Envelope bounds from Coulomb and oscillator tangents

A particle in three dimensions has H = −∇² + V with V = 2r^(3/2) − 1/r (ħ²/2m = 1). E(n, ℓ) is the level with n radial nodes and angular momentum ℓ. Enclose E(0, 2), E(1, 0) and E(2, 1).

Bounds are rounded outwards (lower ones down, upper ones up). Percentage gaps come from the rounded numbers as printed.

Here V′ = 3√r + 1/r², and
  (r²V′)′ = 15r^(3/2)/2 ≥ 0
  (V′/r)′ = −3/(2r^(3/2)) − 3/r⁴ ≤ 0
So V is convex in −1/r and concave in r². It lies above each tangent A − Z/r, with levels A − Z²/(2n + 2ℓ + 2)², and below each tangent B + ω²r², with levels B + ω(4n + 2ℓ + 3).

E(0, 2). The best Coulomb contact solves r³V′ = 18, near r = 1.62. At r = 25/16, Z = r²V′ = 10399/1024 and A = V + rV′ = 625/64, so E ≥ 625/64 − (10399/6144)² > 6.90. For the oscillator r³V′ = 49/2 near 1.78. At r = 16/9, ω² = V′/(2r) = 9945/8192 and B = V − rV′/2 = 295/864, so E ≤ 295/864 + 7√(9945/8192) < 8.06.

E(1, 0). The best Coulomb contact solves r³V′ = 8, near r = 1.26. At r = 49/36, Z = r²V′ = 19399/2592 and A = V + rV′ = 1715/216, so E ≥ 1715/216 − (19399/10368)² > 4.43. For the oscillator r³V′ = 49/2 near 1.78. At r = 16/9, ω² = V′/(2r) = 9945/8192 and B = V − rV′/2 = 295/864, so E ≤ 295/864 + 7√(9945/8192) < 8.06.

E(2, 1). The best Coulomb contact solves r³V′ = 32, near r = 1.93. At r = 16/9, Z = r²V′ = 1105/81 and A = V + rV′ = 320/27, so E ≥ 320/27 − (1105/648)² > 8.94. For the oscillator r³V′ = 169/2 near 2.57. At r = 25/9, ω² = V′/(2r) = 14427/15625 and B = V − rV′/2 = 1198/675, so E ≤ 1198/675 + 13√(14427/15625) < 14.27.

The bounds, and their gap as a share of the state's kinetic energy, are
level | lower | upper | numerical (uncertified) | kinetic energy (uncertified) | gap
E(0, 2) | 6.90 | 8.06 | 7.852 | 3.82 | 30%
E(1, 0) | 4.43 | 8.06 | 7.326 | 3.86 | 94%
E(2, 1) | 8.94 | 14.27 | 13.537 | 6.24 | 85%